3 to 30 fermions held together by a power-law potential in two dimensions

N identical fermions move in the two-dimensional continuum at zero total momentum, with H = Σpᵢ²/2m + Σv(rᵢⱼ) over all pairs and v(r) = −1/√r. Units are ħ = m = 1. They have two spin states. Bound the bottom E of the spectrum when these hold 2 + 1, 4 + 4, 6 + 6 or 15 + 15 particles.

Bounds are rounded outwards (lower ones down, upper ones up), with each boson energy in the summary rounded up. Gaps come from the printed numbers.

Pairs. At zero total momentum H is the sum over pairs of ap² + v with a = 2/N (Hall–Post), so an even pair is above that operator's lowest even level, and an odd pair above its lowest odd one (0 if there is none). Even pairs outnumber odd ones by at most Σ(column − row) over the Young diagram whose columns are the spin populations.
Stars. H is also half the sum, over each choice of a central particle, of the others moving independently around it in ap² + v with a = 1/(N − 1) (Lévy-Leblond). They must fill its levels by Pauli's rule. Let Fₙ be the sum of the lowest n states; labels such as 1p count the levels within a partial wave. A spin state with n particles then contributes [(N − n)Fₙ + nFₙ₋₁]/2.
Upper bounds come from determinants of oscillator orbitals, the lowest being exp(−r²/2s), filled in the order x, y, xx, xy, …. With Q quanta, their internal kinetic energy is (Q + (N − 1))/2s, and their potential energy is a sum of Talmi integrals Iₖ, the means of v in the densities r²ᵏ exp(−r²/2s). As v is concave in r², any tangent α + λr² lies above it, and that solvable problem bounds E from the same side (envelope theory).

N = 2 + 1. At a = 2/3 the even and odd levels are at least −0.7391 and −0.3925. The diagram gives 0, so on average at least 1.5 of the 3 pairs are odd, and E ≥ 1.5 × (−0.7391) + 1.5 × (−0.3925) ≥ −1.698. At a = 1/2 the lowest states are at or above −0.8135 (1s) and −0.4320 (1p ×2), so E ≥ 0.5 F₂ + 2 F₁ = 0.5 × (−1.2455) + 2 × (−0.8135) ≥ −2.250. The determinant has Q = 1 and ⟨H⟩ = 1.5/s + (3/2)I₀ + (3/2)I₁. At s = 2.89, I₀, I₁, … ≈ −0.79032, −0.59274, so ⟨H⟩ ≈ 0.5190 − 2.0746 and E ≤ −1.555. The tangent at r = 3.3 has α ≈ −0.6881 and λ ≈ 0.01264, so E ≤ 3α + 3√(6λ) ≤ −1.238.

N = 4 + 4. At a = 1/4 the even and odd levels are at least −1.025 and −0.545. The diagram gives −8, so at least 18 of the 28 pairs are odd, and E ≥ 10 × (−1.025) + 18 × (−0.545) ≥ −20.06. At a = 1/7 the lowest states are at or above −1.236 (1s), −0.656 (1p ×2) and −0.583 (2s), so E ≥ 4 F₄ + 4 F₃ = 4 × (−3.131) + 4 × (−2.548) ≥ −22.72. The determinant has Q = 8 and ⟨H⟩ = 7.5/s + (489/64)I₀ + (255/16)I₁ − (37/32)I₂ + (63/16)I₃ + (105/64)I₄. At s = 1.44, I₀, I₁, … ≈ −0.9407, −0.7055, −0.6173, −0.5659, −0.5305, so ⟨H⟩ ≈ 5.208 − 20.816 and E ≤ −15.60. The tangent at r = 2.76 has α ≈ −0.7524 and λ ≈ 0.01975, so E ≤ 28α + 15√(16λ) ≤ −12.63.

N = 6 + 6. At a = 1/6 the even and odd levels are at least −1.174 and −0.623. The diagram gives −24, so at least 45 of the 66 pairs are odd, and E ≥ 21 × (−1.174) + 45 × (−0.623) ≥ −52.69. At a = 1/11 the lowest states are at or above −1.436 (1s), −0.763 (1p ×2), −0.677 (2s) and −0.554 (1d ×2), so E ≥ 6 F₆ + 6 F₅ = 6 × (−4.747) + 6 × (−4.193) ≥ −53.64. The determinant has Q = 16 and ⟨H⟩ = 13.5/s + 14I₀ + 38I₁ − 10I₂ + 18I₃ + 6I₄. At s = 1.06, I₀, I₁, … ≈ −1.0155, −0.76166, −0.66645, −0.61091, −0.57273, so ⟨H⟩ ≈ 12.74 − 50.93 and E ≤ −38.19. The tangent at r = 2.53 has α ≈ −0.7859 and λ ≈ 0.02455, so E ≤ 66α + 27√(24λ) ≤ −31.14.

N = 15 + 15. At a = 1/15 the even and odd levels are at least −1.593 and −0.846. The diagram gives −195, so at least 315 of the 435 pairs are odd, and E ≥ 120 × (−1.593) + 315 × (−0.846) ≥ −457.7. At a = 1/29 the lowest states are at or above −1.984 (1s), −1.054 (1p ×2), −0.935 (2s), −0.765 (1d ×2), −0.716 (2p ×2), −0.664 (3s), −0.617 (1f ×2), −0.589 (2d ×2) and −0.560 (3p ×2), so E ≥ 15 F₁₅ + 15 F₁₄ = 15 × (−12.185) + 15 × (−11.625) ≥ −357.2. The determinant has Q = 80 and ⟨H⟩ ≈ 54.5/s − 308.46/s^(1/4). At s = 0.63, ⟨H⟩ ≈ 86.5 − 346.2 and E ≤ −259.7. The tangent at r = 2.42 has α ≈ −0.8035 and λ ≈ 0.02744, so E ≤ 435α + 109√(60λ) ≤ −209.6.

Summary. The first bound puts every pair in the even level. The gap is between the best lower bound and the upper one, relative to the size of the lower bound.
N | no Pauli rule | parity | stars | upper bound | gap
2 + 1 | −2.218 | −1.698 | −2.250 | −1.555 | 8.4% (parity)
4 + 4 | −28.70 | −20.06 | −22.72 | −15.60 | 22% (parity)
6 + 6 | −77.49 | −52.69 | −53.64 | −38.19 | 28% (parity)
15 + 15 | −693.0 | −457.7 | −357.2 | −259.7 | 27% (stars)
Subtracting the energy of a Gaussian state of as many bosons proves that antisymmetry costs at least −1.698 + 2.127 = 0.429 for N = 3, −20.06 + 27.53 = 7.47 for N = 8, −52.69 + 74.30 = 21.61 for N = 12 and −357.2 + 664.6 = 307.4 for N = 30.